A ladder of bounds on the lowest ¹Σ⁺ level of two electrons on charges 3/4 and 1/2 at R = 3 bohr

Two electrons move in the continuum around fixed point charges: X(1) and X(2) are a distance R apart, where R = 3. In atomic units Ĥ = h₁ + h₂ + 1/r₁₂, with h = −∇²/2 − (3/4)/r_X(1) − (1/2)/r_X(2). Energies omit the Coulomb energy among the centres, (3/8)/3 = 0.125. The point group is C∞v, of whose rotations about the z axis only multiples of 45° are used to sort the states. In the sector ¹Σ⁺ (totally symmetric), the levels are E₀ ≤ E₁ ≤ …, with each multiplet counted once. Enclose E₀.

Bounds are rounded outwards (lower ones and ρ down, upper ones up). Percentage gaps come from the printed numbers.

The simplest bound unites the centres. With the hydrogen-like g_A = −∇²/2 − 1.25/r_A, h = (3/5)g_X(1) + (2/5)g_X(2), so dropping the repulsion and filling each g's shells gives at least −1.5625 for singlets (1s²). The states of h below −0.039 are counted by the eigenvalues above 1 of its Birman–Schwinger kernel. Expanding that in 1300 Sturmians, with a bound on the rest, shows that eigenvalue number 31 is at most 0.928, so there are only 30: 10×σ + 6×π + 3×δ + φ. Gaussian orbitals |i⟩ approximate those, and 3×σ + 2×π more allow for correlation. Bounds on their residuals prove h ≥ Σ eᵢ|i⟩⟨i| − 0.039(1 − P), where P projects on all 37. These are the main ones used below, with their radius about the centre of charge, their mean inverse distance from each kind of centre (which shows where they sit) and their e:

orbital | √⟨r²⟩ | ⟨1/r_X(1)⟩ | ⟨1/r_X(2)⟩ | e
1σ | 2.29 | 0.72 | 0.43 | −0.4623
2σ | 3.63 | 0.39 | 0.50 | −0.2498
3σ | 6.86 | 0.22 | 0.18 | −0.1464
4σ | 9.6 | 0.15 | 0.17 | −0.0983
5σ | 8.4 | 0.15 | 0.16 | −0.0913

¹Σ⁺ has 13·14/2 (σ⊗σ) + 8·9/2 (π⊗π) + 3·4/2 (δ⊗δ) + 1·2/2 (φ⊗φ) = 134 configurations. Without repulsion a configuration has its bare energy, the sum of its e. A state with an electron outside P is only known to lie above −0.4623 − 0.039 = −0.5013, a ceiling on every bound from these orbitals. Bazley's projection restores part of the repulsion: by Cauchy–Schwarz, 1/r₁₂ is at least the operator that is (Q r₁₂ Q)⁻¹ on a set Q of configurations and 0 elsewhere, so that replacement lowers every level.

Alone in Q, a configuration is lifted by 1/⟨r₁₂⟩, which is less than its true ⟨1/r₁₂⟩, while the others stay at their bare energies. The lowest few are:

sector | configuration | bare | ⟨r₁₂⟩ | bare + 1/⟨r₁₂⟩ | ⟨1/r₁₂⟩
¹Σ⁺ | (1σ)² | −0.4623 − 0.4623 = −0.9246 | 2.860 | −0.57 | 0.468
¹Σ⁺ | 1σ 2σ | −0.4623 − 0.2498 = −0.7121 | 3.495 | −0.43 | 0.399
¹Σ⁺ | 1σ 3σ | −0.4623 − 0.1464 = −0.6087 | 6.567 | −0.46 | 0.211
¹Σ⁺ | 1σ 4σ | −0.4623 − 0.0983 = −0.5606 | 9.269 | −0.45 | 0.148
¹Σ⁺ | 1σ 5σ | −0.4623 − 0.0913 = −0.5536 | 8.133 | −0.43 | 0.153

With Q made of all configurations of the lowest orbitals (19 s in all), each sector's first two levels are bounded as follows:

orbitals | size of Q in ¹Σ⁺ | E₀ ≥ | E₁ ≥
1 | 1 | −0.7121 | −0.6087
2 | 3 | −0.6087 | −0.5773
4 | 4 | −0.6087 | −0.5759
5 | 7 | −0.5780 | −0.5606
7 | 16 | −0.5778 | −0.5336
13 | 22 | −0.5773 | −0.5336
17 | 52 | −0.5770 | −0.5044
30 | 83 | −0.5767 | ceiling
33 | 101 | −0.5756 | ceiling
37 | 134 | −0.5703 | ceiling

For a normalized ψ of K symmetrized correlated Gaussians, λ = ⟨Ĥ⟩ is an upper bound and r = (Ĥ − λ)ψ is the residual. If λ < ρ ≤ E₁, then (Ĥ − E₀)(Ĥ − ρ) ≥ 0, which gives Temple's E₀ ≥ λ − ‖r‖²/(ρ − λ). Even with half its kinetic energy, h is certified to stay above −0.75. So with T the electrons' kinetic energy and any s > 0, Ĥ + c ≥ (T + s)/2 for c = 1.5 + s/2. Dividing the product by Ĥ + c discounts the residual's short wavelengths, and gives the weighted bound E₀ ≥ λ − μ(ρ + c)/(ρ − λ) for a certified μ ≥ 2⟨r|(T + s)⁻¹|r⟩. Both norms are rounded up far enough to cover the rounding of λ.

¹Σ⁺ has ρ = −0.502, s = 0.5 and c = 1.75:

K | λ | ‖r‖² | μ | Temple's bound | weighted bound | seconds
4 | −0.549 | 0.113 | 0.0256 | −2.96 | −1.229 | 0.2
8 | −0.559 | 0.0598 | 0.00750 | −1.61 | −0.724 | 0.4
16 | −0.5629 | 0.0434 | 0.00169 | −1.276 | −0.5976 | 0.8
32 | −0.56358 | 0.0193 | 0.000293 | −0.877 | −0.56952 | 2.0
64 | −0.563696 | 0.00747 | 2.70×10⁻⁵ | −0.685 | −0.564243 | 4.8
128 | −0.5637061 | 0.00235 | 2.29×10⁻⁶ | −0.6018 | −0.5637525 | 13
256 | −0.56370682 | 0.00124 | 2.50×10⁻⁷ | −0.5839 | −0.56371188 | 42

In the last row ρ − λ = 0.06170682, so the weighted bound subtracts 2.50×10⁻⁷·1.248/0.06170682 ≤ 0.00000506.

Here are the lower bounds together. In brackets is each one's gap to the best upper bound, relative to the ionization energy (the ion's ground energy, from a separate trial function, less this level's upper bound: −0.462 + 0.563 = 0.101 for ¹Σ⁺).

method | ¹Σ⁺
united centres | −1.563 (989%)
bare | −0.9246 (357%)
Bazley, one configuration | −0.7121 (147%)
Bazley, 37 orbitals | −0.5703 (6.5%)
Temple | −0.5839 (20%)
weighted | −0.56371188 (0.0050%)
E₀ ∈ | [−0.56371188, −0.56370682]

Adding 0.125 for the centres puts ¹Σ⁺ below −0.438, at least 0.031 below separated centres with one 1s electron on a charge 3/4 and one 1s electron on a charge 1/2 (−9/32 − 1/8 = −0.40625). The last trial functions have these means, which are not bounds (Σ runs over the electrons, and equivalent centres are averaged):

state | kinetic energy | r₁₂ | 1/r₁₂ | Σ1/r_X(1) | Σ1/r_X(2)
¹Σ⁺ | 0.364 | 4.53 | 0.274 | 1.060 | 0.814